Bounds on ground-state correlations in the t–J model on the honeycomb lattice at n = 1/2

Spin-½ electrons move on an infinite two-dimensional lattice with sites A and B in each cell, and the operators c are projected so that no site is doubly occupied. Each cell's bonds, with the far end's cell offset in brackets, are A–B, B–A(1,0), B–A(0,1). Each site has three bonds.

  H = Σ_bonds [−t T_ij + J(S_i·S_j − (1/4) n_i n_j)],

with T_ij = Σ_σ (c†_iσ c_jσ + h.c.), n_i = n_i↑ + n_i↓ and S_i the spin at i. Here t = 1 and J = 1. There are n = 1/2 electrons per site, or 1 per cell, and e is the ground-state energy per site. What can be proved about ⟨S(A00)·S(B00)⟩ and ⟨T(A00,B00)⟩ and about other local means, in any ground state averaged over the translations and point symmetries of H? Sites are named by position, so B10 is site B of cell (1,0).

Bounds and proved ranges are rounded outwards (lower ends down, upper ends up), and a tiny safety margin can shift even round values. Percentages and ratios come from the printed numbers.

Averaging also over spin rotations changes none of the means bounded here. The state's expectation values (moments) have the given density, and obey four more kinds of constraint. Minimizing and maximizing a mean over all symmetric moments that do so is a semidefinite program, whose dual certifies the range.

Positivity: ⟨O†O⟩ ≥ 0 for every O on one bond, and for all linear combinations of the following. Operators are taken from windows: those of radius 0 to 6, counted in bonds, around the sites A00 B00 hold 2, 6, 14, 24, 38, 54 and 74 sites. The largest supplies c_i. That of radius 2 supplies S_i; n_i; c†_i c_j; c_i c_j; ñ_i c_j; S_i c_j; S_i S_j. Here a pair i, j is a bond; ñ_i = n_i − 2/3. Adjoints and all spin components are included. Positivity is also imposed for all O on the sites A01 B01 A10 B10 A11. These involve 649 moments and give e ≥ −1.007.

Energy: a ground state lies below every trial state. Uncorrelated sites, filled at random, have energy −0.09375. A Fermi sea with one fixed spin direction on each site (a net spin of 0.25 per site) gives e ≤ −0.787. Separate strips holding 11/12 of the bonds, in matrix-product states of bond dimension 120, give e ≤ −0.827. So the moments' energy is held below −0.827.

Stationarity: ⟨[H, O]⟩ = 0 for every number-conserving O. A search among O of low degree gave four independent equations with no new moments.

Stability: the state is a ground state of H − μN for some chemical potential μ, so ⟨O†[H − μN, O]⟩ ≥ 0. This is imposed for linear combinations of one-site operators from the window of radius 2. Since μ is unknown, they have to conserve N. For Hermitian O it is the sum rule ⟨[O, [H, O]]⟩ ≥ 0:
  O = n(A00) gives 3⟨T(A00,B00)⟩ ≥ 0;
  O = Sᶻ(A00) gives 0.75⟨T(A00,B00)⟩ − 2⟨S(A00)·S(B00)⟩ ≥ 0.

The table has the proved ranges as constraints are added, and then as some are weakened again.
constraints | ⟨S(A00)·S(B00)⟩ | ⟨T(A00,B00)⟩ | seconds
single bonds and energy | −0.337 to 0.057 | 0.102 to 1.000 | <0.1
positivity and energy | −0.147 to 0.048 | 0.324 to 0.577 | 11
+ stationarity | −0.147 to 0.048 | 0.324 to 0.576 | 13
+ stability | −0.147 to 0.048 | 0.324 to 0.576 | 12
all four, with the mean-field ceiling −0.787 | −0.155 to 0.056 | 0.284 to 0.576 | 11
no energy ceiling | −0.199 to 0.094 | −0.001 to 0.576 | 8
no energy ceiling and no stability | −0.199 to 0.126 | −0.577 to 0.576 | 9
For ⟨S(A00)·S(B00)⟩, stationarity leaves the range as it is. With no ceiling it is 1.5 times as wide, and there stability cuts 10% of the range. For ⟨T(A00,B00)⟩, stationarity narrows the range hardly at all. With no ceiling it is 2.3 times as wide, and there stability cuts 50% of the range.

With all constraints, the proved ranges are these, beside uncertified values.
mean | bonds apart | proved range | best trial state | mean field
⟨T(A00,B00)⟩ | 1 | 0.324 to 0.576 | 0.441 | 0.525
⟨T(A00,A01)⟩ | 2 | −0.100 to 0.346 | 0.141 | 0.000
⟨S(A00)·S(B00)⟩ | 1 | −0.147 to 0.048 | −0.060 | 0.045
⟨S(A00)·S(A01)⟩ | 2 | −0.133 to 0.085 | −0.017 | 0.063
⟨n(A00) n(B00)⟩ | 1 | 0.101 to 0.334 | 0.203 | 0.181
⟨n(A00) n(A01)⟩ | 2 | 0.169 to 0.367 | 0.241 | 0.250

The sign of the spin correlation is left open for ⟨S(A00)·S(B00)⟩ and ⟨S(A00)·S(A01)⟩. The ranges exclude none of the mean-field values. The energy itself is known to 25% of the 0.733 gained over the uncorrelated sites: −1.007 ≤ e ≤ −0.827.